Quantum bond vibrations in an acyclic C₁₃H₁₅⁺ skeleton

In a Su–Schrieffer–Heeger model without Coulomb terms, 12 π electrons in all, each of spin ½, move on 13 carbon atoms, bonded along 1–2–3–4–5–6–7–8–9, 2–13, 6–11–12, 7–10. The one-electron matrix h has −t on each of the 12 bonds, and each t is the coordinate of its own untruncated oscillator, with the potential (t − 1)²/κ and the quantum ω. In units of an unstrained bond's hopping, κ = 0.8 and ω = 0.1. Enclose the ground energy E, counted from the free oscillators' zero-point energy.

Bounds are rounded outwards (lower ones down, upper ones up), and both terms of a bond's energy are rounded so as to lower it. The tables' gaps come from the printed numbers.

At t = 1, det(x + h) = x(x² − 2)(x¹⁰ − 10x⁸ + 32x⁶ − 36x⁴ + 13x² − 1). The occupied Hückel levels are −2.165, −1.872, −1.414, −1.109, −0.689, −0.323, which give −15.144. A Lewis structure that doubles 2–13, 3–4, 5–6, 7–10, 8–9, 11–12, at t = 1.8, gives E ≤ −6·2.8 = −16.8.

At any geometry the electrons' energy is at least −tr|X| − μ, with X = h − μ, and tr|X| ≤ tr(A + XA⁻¹X)/2 for every matrix A > 0. That is quadratic in the t's, so H lies above a set of softened harmonic oscillators. For μ = 0 and a diagonal A, each atom adds −A/2. A bond gains −ct², with c the mean of 1/A on its two atoms, and its ground energy is −c/(1 − κc) + (ω/2)(√(1 − κc) − 1).
A = 2.2, as in McClelland's bound, gives E ≥ −13·1.1 − 12(0.7143 + 0.0102) = −22.994. Better, take A = 1.7 on the five atoms with one bond, 2.2 on the five atoms with two bonds and 2.7 on the three atoms with three bonds:
two bonds of type 1–2: c = 195/374, 1 − κc = 109/187, energy −0.8945 − 0.0119
three bonds of type 1–3: c = 220/459, 1 − κc = 283/459, energy −0.7774 − 0.0108
two bonds of type 2–2: c = 5/11, 1 − κc = 7/11, energy −0.7143 − 0.0102
four bonds of type 2–3: c = 245/594, 1 − κc = 199/297, energy −0.6156 − 0.0091
one bond of type 3–3: c = 10/27, 1 − κc = 19/27, energy −0.5264 − 0.0081
So E ≥ −(5·1.7 + 5·2.2 + 3·2.7)/2 − 2·0.9064 − 3·0.7882 − 2·0.7245 − 4·0.6247 − 1·0.5345 = −22.4597.

From above, relaxing the bonds to t = 1 + κp, with p the bond order, moves the levels to −3.13, −2.73, −2.22, −1.77, −1.31, −0.71, at an elastic cost of 4.346. From the unrounded levels, that determinant gives E ≤ −19.386, and mixing in states with one phonon and one electron–hole pair gives E ≤ −19.424 (30 ms). The unrounded levels' HOMO–LUMO gap goes from 0.323 to 0.715. The tables give upper minus lower bound relative to the upper bound's gain over Hückel, here 4.280. The choice A = |X|, with μ at the Fermi level, makes the inequality exact at one geometry. At the relaxed one its diagonal is 1.20, 2.46, 1.87, 2.02, 1.89, 2.20, 2.33, 2.07, 1.66, 1.50, 2.08, 1.62, 1.20. The first two rows are worked above, and the last bound is a separate certificate with a full matrix A.
A | E ≥ | gap
a number | −22.994 | 83%
by number of bonds | −22.4597 | 71%
|X| with every t ≈ 1.50 | no bound: the oscillators are unstable | undefined
|X| at the relaxed geometry | no bound: the oscillators are unstable | undefined
optimized (70 ms) | −19.644 | 5.1%

The optimized A leaves frequencies of 0.17, 0.39, 0.50, 0.52, 0.58, 0.61, 0.66, 0.74, 0.76, 0.79, 0.82, 0.82 times ω. Against the determinant it loses 0.258, 10% of that in the potential's minimum and 90% in zero-point energy, while the phonon admixture gains 0.038. Uncertified:
bonds | Hückel p | relaxed t | mean t in the lower bound
1–2, 2–13 | 0.64 | 1.53 | 1.52
2–3 | 0.42 | 1.27 | 1.28
3–4 | 0.78 | 1.68 | 1.65
4–5 | 0.54 | 1.34 | 1.38
5–6 | 0.70 | 1.64 | 1.59
6–7 | 0.40 | 1.27 | 1.29
6–11 | 0.45 | 1.29 | 1.30
7–8 | 0.41 | 1.26 | 1.26
7–10 | 0.81 | 1.71 | 1.68
8–9 | 0.91 | 1.76 | 1.75
11–12 | 0.88 | 1.74 | 1.73

one change | range of relaxed t | E ≥, relaxed A | E ≥, optimized A | E ≤ | gap
ω = 0.03 | as above | unstable | −19.474 | −19.398 | 1.8%
ω = 0.3 | as above | unstable | −20.073 | −19.490 | 13%
ω = 0.5 | as above | unstable | −20.461 | −19.548 | 21%
ω = 1 | as above | unstable | −21.343 | −19.665 | 37%
κ = 0.1 | 1.04 to 1.09 | −15.705 | −15.704 | −15.669 | 6.7%
κ = 0.2 | 1.08 to 1.18 | −16.266 | −16.263 | −16.197 | 6.3%
κ = 0.3 | 1.11 to 1.28 | −16.828 | −16.823 | −16.728 | 6.0%
κ = 1.2 | 1.35 to 2.15 | unstable | −21.942 | −21.628 | 4.8%
κ = 1.5 | 1.40 to 2.44 | unstable | −23.693 | −23.304 | 4.8%